Rydberg blockade on an 11-site fragment of the simple cubic lattice, at detuning Δ = 0

Among 11 atoms, the blockaded pairs are 1–2, 1–5, 2–6, 3–4, 3–10, 4–11, 5–6, 6–7, 6–8, 8–10, 9–10, 10–11. No such pair may be doubly excited. In units of half the Rabi frequency, H = −Σ σˣᵢ − Δk on the allowed configurations, where k counts excited atoms and Δ = 0. Bound the lowest energy E₀.

Bounds, including those on Hψ/ψ, ⟨k⟩ and the cliques' levels, are rounded outwards (lower ones down, upper ones up). Widths come from the printed bounds.

Keeping the blockade only inside the cliques {1,5}, {2}, {3}, {4,11}, {6,7}, {8}, {9,10} enlarges the space, which can only lower the energy. Each clique is then a superatom whose drive grows as √size, with lowest level −√2 > −1.415 and −√1 = −1, so E₀ ≥ −4×1.415 − 3×1 = −8.66.

Off-diagonal elements are ≤ 0, so E₀ ≥ min Hψ/ψ for any ψ > 0 (Barta). The N(k) configurations with k excitations leave at most F(k) atoms free to be excited. Take ψ = 0.8ᵏ. Then Hψ/ψ (last column) is lowest for an excited set that leaves the most free:
k | N | such a set | its free atoms | F | −k/0.8 − 0.8F ≥
0 | 1 | {} | {1…11} | 11 | −8.8
1 | 11 | {7} | {1…5,8,9,10,11} | 9 | −8.45
2 | 43 | {2,5} | {3,4,7…11} | 7 | −8.1
3 | 76 | {2,5,7} | {3,4,8,9,10,11} | 6 | −8.55
4 | 69 | {2,5,7,8} | {3,4,9,11} | 4 | −8.2
5 | 34 | {2,5,7,8,9} | {3,4,11} | 3 | −8.65
6 | 9 | {2,3,5,7,8,9} | {11} | 1 | −8.3
7 | 1 | {2,3,5,7,8,9,11} | {} | 0 | −8.75
So this ψ gives E₀ ≥ −8.80. From above, ψ = 0.8ᵏ weights the rows by N×0.64ᵏ ≈ 1, 7.04, 17.6, 19.9, 11.6, 3.65, 0.618, 0.0440. The unrounded weights give ⟨k⟩ ≥ 2.775, so E₀ ≤ −(2/0.8)⟨k⟩ ≤ −6.93.

Now let ψ be any function of k. Barta gives E₀ ≥ −8.38 if every ratio r(k) = ψ(k+1)/ψ(k) has F(k)r(k) ≤ 8.38 − k/r(k−1). Rounding each down:
  r(0) = 8.38/11 → 0.761
  r(1) = (8.38 − 1/0.761)/9 → 0.785
  r(2) = (8.38 − 2/0.785)/7 → 0.833
  r(3) = (8.38 − 3/0.833)/6 → 0.796
  r(4) = (8.38 − 4/0.796)/4 → 0.838
  r(5) = (8.38 − 5/0.838)/3 → 0.804
  r(6) = (8.38 − 6/0.804)/1 → 0.917
and finally 8.38 − 7/0.917 ≈ 0.75 ≥ 0. This is a tridiagonal eigenproblem with squared off-diagonals (k+1)F(k) = 11, 18, 21, 24, 20, 18, 7. Rayleigh's upper bound replaces F(k) by its mean (k+1)N(k+1)/N(k), giving 11, 2²×43/11 ≈ 15.6, 3²×76/43 ≈ 15.9, 4²×69/76 ≈ 14.5, 5²×34/69 ≈ 12.3, 6²×9/34 ≈ 9.53, 7²×1/9 ≈ 5.44.

Or each excited atom brings its own factor:
atoms | neighbours | factor | true occupation ≈
7, 9 | 7: {6} | 0.87 | 0.48
1, 4 | 1: {2,5} | 0.5 | 0.08
2, 3, 5, 11 | 2: {1,6} | 0.87 | 0.38
8 | 8: {6,10} | 0.87 | 0.46
6, 10 | 6: {2,5,7,8} | 0.5 | 0.01
Of the 244 configurations, none is worse than the first of these three:
  none excited, all free: −4×0.5 − 7×0.87 ≥ −8.090
  {2,3,5,7,8,9,11} excited, none free: −7/0.87 ≥ −8.046
  {1,4,6,10} excited, none free: −4/0.5 ≥ −8.000
So E₀ ≥ −8.090, against −8.80 with one factor.

Barta's and Rayleigh's bounds, each optimized separately, with parameters counted after symmetry and widths relative to the 7.3368 that driving provably gains:
  ψ(k), from the two tridiagonal eigenvalues (7 parameters): [−8.3740, −6.9778], 19%
  a factor per excited atom (5 parameters): [−8.0623, −7.3239], 10%
  × a function of k (11 parameters): [−7.8387, −7.3267], 7.0%
  × a factor per free atom (15 parameters): [−7.3849, −7.3364], 0.66%
  × second-neighbour pair factors (18 parameters): [−7.3649, −7.3366], 0.39%
  eigenvector (all 244 configurations): [−7.3369, −7.3368]

Eigenvectors also give E₀ ≥ −6.6131 at Δ = −0.25 and −8.1785 at 0.25. By concavity in Δ, the ground state's ⟨k⟩ lies between 4(7.3368 − 6.6131) = 2.8948 and 4(8.1785 − 7.3368) = 3.3668.